Pairing of 14 active neutrons in the orbits above ⁹⁰Zr: quasi-spin bounds

Above a frozen core, the model keeps four levels (d5/2, s1/2, d3/2, g7/2) at ε = 0, 1.2, 2, 2.2 MeV, with room for Ω = 3, 1, 2, 4 time-reversed pairs. All 14 neutrons are paired (seniority 0). With p_j pairs in level j, and S₊ = Σ S_j₊ creating a pair in any state,
H = 2.4 p₂ + 4 p₃ + 4.4 p₄ − G S₊S₋, G = 0.6 MeV.
Bound the lowest energy E in this sector.

Bounds are rounded outwards (lower ones down, upper ones up), and the terms that go into them to the safe side. Gaps come from the printed numbers, unless stated otherwise.

The levels are quasi-spins 3/2, 1/2, 1, 2, with S_j₊S_j₋ = p_j(Ω_j − p_j + 1). The Fermi sea p = (3, 1, 2, 1) gives E ≤ 14.8 − 0.6·(3·1 + 1·1 + 2·1 + 1·4) = 8.8. The total quasi-spin is ≤ 5, so its Casimir gives S₊S₋ ≤ 7·4 = 28 and E ≥ 14.8 − 0.6·28 = −2. The state φ that attains 28 fills each level to 7/10, and has energy (7/10)·28 − 16.8 ≤ 2.80.

Pair vibrations (RPA). Close the lowest three levels, with six pairs and energy 10.4. Let b = S_j₋/√Ω_j above and S_j₊/√Ω_j below. Then b†b is at most the number of excitations and [b, b†] ≤ 1, so Bogoliubov's sum of squares for true bosons, if stable, still bounds H from below. Give the bosons the coupling 0.03, and bound the other 0.57 of G by the Casimir. The modes solve
3/z + 1/(z − 2.4) + 2/(z − 4) + 4/(4.4 − z) = 1/0.03.
At z = 4.228 the left side is at most 0.71 + 0.55 + 8.78 + 23.26 < 1/0.03, so this chemical potential is stable, and the roots below that are ≤ 0.09, 2.432 and 4.11. Their shifts from the closed levels give the zero-point energy, and the extra pair counts at the chemical potential, so E ≥ 10.4 + 4.228 − (0.09 − 0) − (2.432 − 2.4) − (4.11 − 4) − 0.57·28 ≥ −1.57.

Cauchy–Schwarz. Here the hole ordering S₊S₋ = S₋S₊ + 4 does better. With weights w = 0.24, 0.12, 0.26, 0.38 of sum 1, S₋S₊ ≤ Σ S_j₋S_j₊/w_j, so H ≥ Σ f_j(p_j) − 2.4 with convex f_j:
f₁ = −(0.6/0.24)(p + 1)(3 − p), increments −2.50, 2.50, 7.50
f₂ = 2.4 p − (0.6/0.12)(p + 1)(1 − p), increments 7.40
f₃ = 4 p − (0.6/0.26)(p + 1)(2 − p), increments 4.00, 8.62
f₄ = 4.4 p − (0.6/0.38)(p + 1)(4 − p), increments 1.24, 4.40, 7.56, 10.72
The 7 smallest increments end at 7.50 (next: 7.56) and give p = (3, 1, 1, 2), so E ≥ 0 + 2.4 − 0.616 − 0.674 − 2.4 ≥ −1.29.

Two-level pieces. Write H as a sum of three pieces, each with one step of the spectrum and a share of G, so that E is at least the sum of their minima. With q pairs above level k, a piece is tridiagonal in q, for two quasi-spins that Perron–Frobenius makes maximal.
k | piece | quasi-spins | q | lowest ≥
1 | 2.4 q − 0.294 S₊S₋ | 3/2, 7/2 | 4 to 7 | 2.750
2 | 1.6 q − 0.234 S₊S₋ | 2, 3 | 3 to 6 | −0.386
3 | 0.4 q − 0.072 S₊S₋ | 3, 2 | 1 to 4 | −1.026
Piece 1 has diagonal (4.014, 6.414, 9.99, 14.742) and off-diagonal −0.294·(√45, √48, √21). Shifted by −2.750, its pivots are 1.26, 0.587, 0.169, 1.3 > 0.
Piece 2 has diagonal (1.056, 2.188, 4.256, 7.26) and off-diagonal −0.234·(√48, √60, 6). Shifted by 0.386, its pivots are 1.44, 0.751, 0.269, 0.33 > 0.
Piece 3 has diagonal (−0.32, −0.352, −0.096, 0.448) and off-diagonal −0.072·(6, √60, √48). Shifted by 1.026, its pivots are 0.706, 0.410, 0.171, 0.017 > 0.
Summing all three, E ≥ 1.338.

Barta. No off-diagonal element of H is positive, so E is at least the least local energy Hψ/ψ of any ψ > 0. With the amplitude Π x_j^p_j on each placement of the 7 pairs, Hψ/ψ = Σ 2ε_j p_j − G[7 + (Σ p_j/x_j)(Σ (Ω_j − p_j) x_j)]. For x = 1, 0.75, 0.569, 0.526, the five lowest of the 15 fillings p and the highest are
(3, 1, 2, 1): 14.8 − 0.6·(7 + 9.7495·1.578) ≥ 1.369
(3, 1, 1, 2): 15.2 − 0.6·(7 + 9.8931·1.621) ≥ 1.377
(3, 1, 0, 3): 15.6 − 0.6·(7 + 10.0368·1.664) ≥ 1.379
(0, 1, 2, 4): 28 − 0.6·(7 + 12.4529·3) ≥ 1.384
(3, 0, 0, 4): 17.6 − 0.6·(7 + 10.6046·1.888) ≥ 1.387
(1, 1, 2, 3): 23.6 − 0.6·(7 + 11.5517·2.526) ≥ 1.892
So E ≥ 1.369.

The projected BCS state (S₁₊ + 0.71 S₂₊ + 0.54 S₃₊ + 0.5 S₄₊)⁷|0⟩/7! has a squared norm of about 0.402, the t⁷ coefficient of (1 + t)³ (1 + 0.5041 t) (1 + 0.2916 t)² (1 + 0.25 t)⁴. It has ⟨p⟩ ≈ 2.61, 0.761, 1.27, 2.37 and, from unrounded values, Σ 2ε_j⟨p_j⟩ ≤ 17.29763 and ⟨S₊S₋⟩ ≥ 26.24444, so E ≤ 17.29763 − 0.6·26.24444 ≤ 1.5510. Barta's least and greatest local energies Hψ/ψ for a converged ψ > 0 (15 components, 10 ms) give 1.5502 ≤ E ≤ 1.5503, with ⟨p⟩ ≈ 2.61, 0.762, 1.26, 2.37. That upper bound is a gain of 7.2497 MeV on the sea, of which this projected state misses 0.0097%.

The column G = 0.6 gives the gap from each lower bound above to 1.5503, as a share of that gain. The other two use their own gains, and retuned, unrounded bounds.
method | G = 0.15 | G = 0.6 | G = 2.4 | time
Casimir | 200% | 49% | 11% | <1 ms
bosons | 112% | 43% | 10% | 70 ms
Cauchy–Schwarz | 48% | 39% | 35% | 30 ms
two-level pieces | 32% | 2.9% | 0.16% | 20 ms
Barta | 10% | 2.5% | 0.21% | 20 ms